Choosing moments to bound the energy of a star with 4 arms in the Hubbard model

The five sites have one orbital each, and the four bonds are 1–2, 1–3, 1–4 and 1–5. The Hamiltonian is H = −t Σ hᵢⱼ + U Σ nᵢ↑nᵢ↓, where hᵢⱼ = Σσ (c†ᵢσ cⱼσ + h.c.) hops along a bond. Here t = 1 and U = 3, so energies are in units of t.

E₀ is the lowest energy of this finite lattice model with five electrons. Which of 10 families of constraints raise a lower bound on it most cheaply?

Bounds are rounded outwards (lower ones down, upper ones up, after a tiny safety margin that can shift even round values), and in the table of candidates, shares between 1.5% and 2% are rounded down. Unless stated otherwise, gaps and percentages come from the printed numbers, and those marked ≤ are rounded up.

The one-electron levels are ±2 and 0 (three times), so five free electrons leave an open shell, with three in the three orbitals at 0, at a total of −4.00. With the interaction, the best determinant found, with Sᶻ = 3/2, gives E₀ ≤ −2.206004, and a numerical eigenvector of spin 3/2 over 100 determinants gives E₀ ≤ −2.358898. Their difference, 0.152894, serves as the correlation energy.

A ground state chosen with total Sᶻ = ½ makes the matrix ⟨A†B⟩ positive semidefinite for A, B in any list of operators, and has ⟨A†(Σnᵢ − 5)⟩ = ⟨A†(Sᶻ − ½)⟩ = 0, so the least ⟨H⟩ under these conditions is a lower bound. The first list has 1, cᵢσ, nᵢ, nᵢ↑nᵢ↓, cᵢ↑cᵢ↓, the spins Sᵢ and their adjoints. Operators that lead to an impossible sector are set to annihilate the state. Averaging over particle–hole conjugation and the 24 permutations of the sites that preserve H leaves 19 unknown moments, and the bound is −4.000004, which up to rounding is no better than dropping the interaction. No state has the optimal moments found. They make site 1 empty, single and double with probabilities p₀ = 0.000, p₁ = 1.000 and p₂ = 0.000, for which Cauchy–Schwarz limits √(⟨h₁₂⟩² + ⟨h₁₃⟩² + ⟨h₁₄⟩² + ⟨h₁₅⟩²) to √(8p₁)(√p₀ + √p₂) = 0.00, yet they have √(1.000² + 1.000² + 1.000² + 1.000²) = 2.00.

At site 1 the equations of motion are
  [c₁↑, H] = −c₂↑ − c₃↑ − c₄↑ − c₅↑ + 3n₁↓c₁↑,
  [n₁↓c₁↑, H] = 3n₁↓c₁↑ − (n₁↓c₂↑ − S⁻₁c₂↓ + c†₂↓c₁↑c₁↓) − (n₁↓c₃↑ − S⁻₁c₃↓ + c†₃↓c₁↑c₁↓) − (n₁↓c₄↑ − S⁻₁c₄↓ + c†₄↓c₁↑c₁↓) − (n₁↓c₅↑ − S⁻₁c₅↓ + c†₅↓c₁↑c₁↓).
They suggest some of these 10 candidates, each taken together with adjoints, spin-rotated images and i ↔ j:
- Hubbard operators: nᵢ↓cᵢ↑ on the 5 sites
- hops: Σσ c†ᵢσ cⱼσ on the 4 bonds
- triplet pairs: cᵢ↑cⱼ↑ on the 4 bonds
- spin-dressed electrons: Sᶻᵢcⱼ↑ + S⁻ᵢcⱼ↓ on the 4 bonds
- pair-dressed holes: c†ⱼ↓cᵢ↑cᵢ↓ on the 4 bonds
- assisted hops: Σσ (nᵢ,−σ − ½)c†ᵢσ cⱼσ on the 4 bonds
- spin-dressed Hubbard operators: Sᶻᵢ(nⱼ↓ − ½)cⱼ↑ + S⁻ᵢ(nⱼ↑ − ½)cⱼ↓ on the 4 bonds
- distant spin dressings: Sᶻᵢcₖ↑ + S⁻ᵢcₖ↓ on the 6 pairs i, k two bonds apart
- distant pair dressings: c†ₖ↓cᵢ↑cᵢ↓ on the 6 pairs i, k two bonds apart
- four-site density matrices: ρ ⪰ 0 on the 4 connected sets of four

Each round tries every candidate left. The table gives the share of the remaining gap that it closes, and in brackets the moments that it adds. Of those that close at least 2% and a third of the round's largest share, the best per added moment is kept. A row ends when its family is kept. We stop after four rounds. Figures for sets whose bounds aren't printed use unrounded values.

candidate | round 1 | round 2 | round 3 | round 4
Hubbard operators | 77% (5)
hops | 55% (6) | 1.7% (4) | 1% (3) | 4% (2)
triplet pairs | 0% (5) | 0% (3) | 0% (3) | 0% (3)
spin-dressed electrons | 0% (9) | 89% (8)
pair-dressed holes | 56% (7) | 8% (7) | 7% (8) | 19% (10)
assisted hops | 53% (10) | 2% (7) | 0% (7) | 0% (7)
spin-dressed Hubbard operators | 0% (10) | 16% (8) | 8% (7) | 7% (10)
distant spin dressings | 0% (8) | 58% (8) | 80% (11)
distant pair dressings | 1% (7) | 3% (8) | 0.3% (13) | 3% (12)
four-site density matrices | 97% (266) | >99.9% (261) | >99.9% (253) | >99.9% (243)

round | added | moments | largest block | seconds for the kept set | E₀ ≥ | gap/correlation energy
1 | Hubbard operators | 24 | 4 | 0.04 | −2.741580 | 250%
2 | spin-dressed electrons | 32 | 6 | 0.03 | −2.401225 | 28%
3 | distant spin dressings | 43 | 9 | 0.04 | −2.367427 | 5.6%
4 | four-site density matrices | 286 | 36 | 0.4 | −2.358900 | ≤0.01%

The spin-dressed electrons work together with the Hubbard operators: they raise the bound by under 0.001 in round 1, but by 0.340355 in round 2. Once the distant spin dressings are in, the gain from four-site density matrices falls from 0.042 to 0.008527.

Here are some uncertified moments of the optima found, beside the symmetry-averaged trial state's. Spin correlations are left out where the energy needn't fix them yet.

moment | round 1 | round 2 | round 4 | trial state
⟨n₁↑n₁↓⟩ | 0.168 | 0.160 | 0.166 | 0.166
⟨n₂↑n₂↓⟩ | 0.042 | 0.058 | 0.059 | 0.059
⟨h₁₂⟩ | 0.937 | 0.893 | 0.891 | 0.891
⟨S₁·S₂⟩ | – | −0.223 | −0.215 | −0.215

The mean occupations per one-electron orbital, each rounded on its own, are:

level | round 1 | round 2 | round 4 | trial state
−2.000 | 1.937 | 1.893 | 1.891 | 1.891
0.000 | 1.000 | 1.000 | 1.000 | 1.000
2.000 | 0.063 | 0.107 | 0.109 | 0.109

With the multipliers checked in interval arithmetic, the families kept give −2.358900 ≤ E₀ ≤ −2.358898. For other values of U, here is the bracket with the first list and Hubbard operators, and the share of it that one more family closes.

U | −8 | −2 | 1 | 2 | 4 | 8 | 16
E₀ ≤ | −18.489 | −7.213 | −3.356 | −2.808 | −1.999 | −1.173 | −0.615
E₀ ≥ | −18.841 | −7.446 | −3.525 | −3.105 | −2.433 | −1.610 | −0.918
hops | 0% | 0% | 0% | 0% | 6% | 20% | 29%
triplet pairs | 0% | 0% | 0% | 0% | 0% | 0% | 0%
spin-dressed electrons | 46% | 18% | 93% | 90% | 88% | 90% | 93%
pair-dressed holes | 72% | 64% | 11% | 9% | 8% | 7% | 4%
assisted hops | 27% | 4% | 0% | 0% | 6% | 20% | 30%
spin-dressed Hubbard operators | 32% | 3% | 6% | 11% | 22% | 62% | 89%
distant spin dressings | 5% | 12% | 81% | 70% | 48% | 24% | 11%
distant pair dressings | 24% | 34% | 8% | 5% | 2% | 0.3% | 0.1%
four-site density matrices | 96% | 89% | >99.9% | >99.9% | >99.9% | >99.9% | >99.9%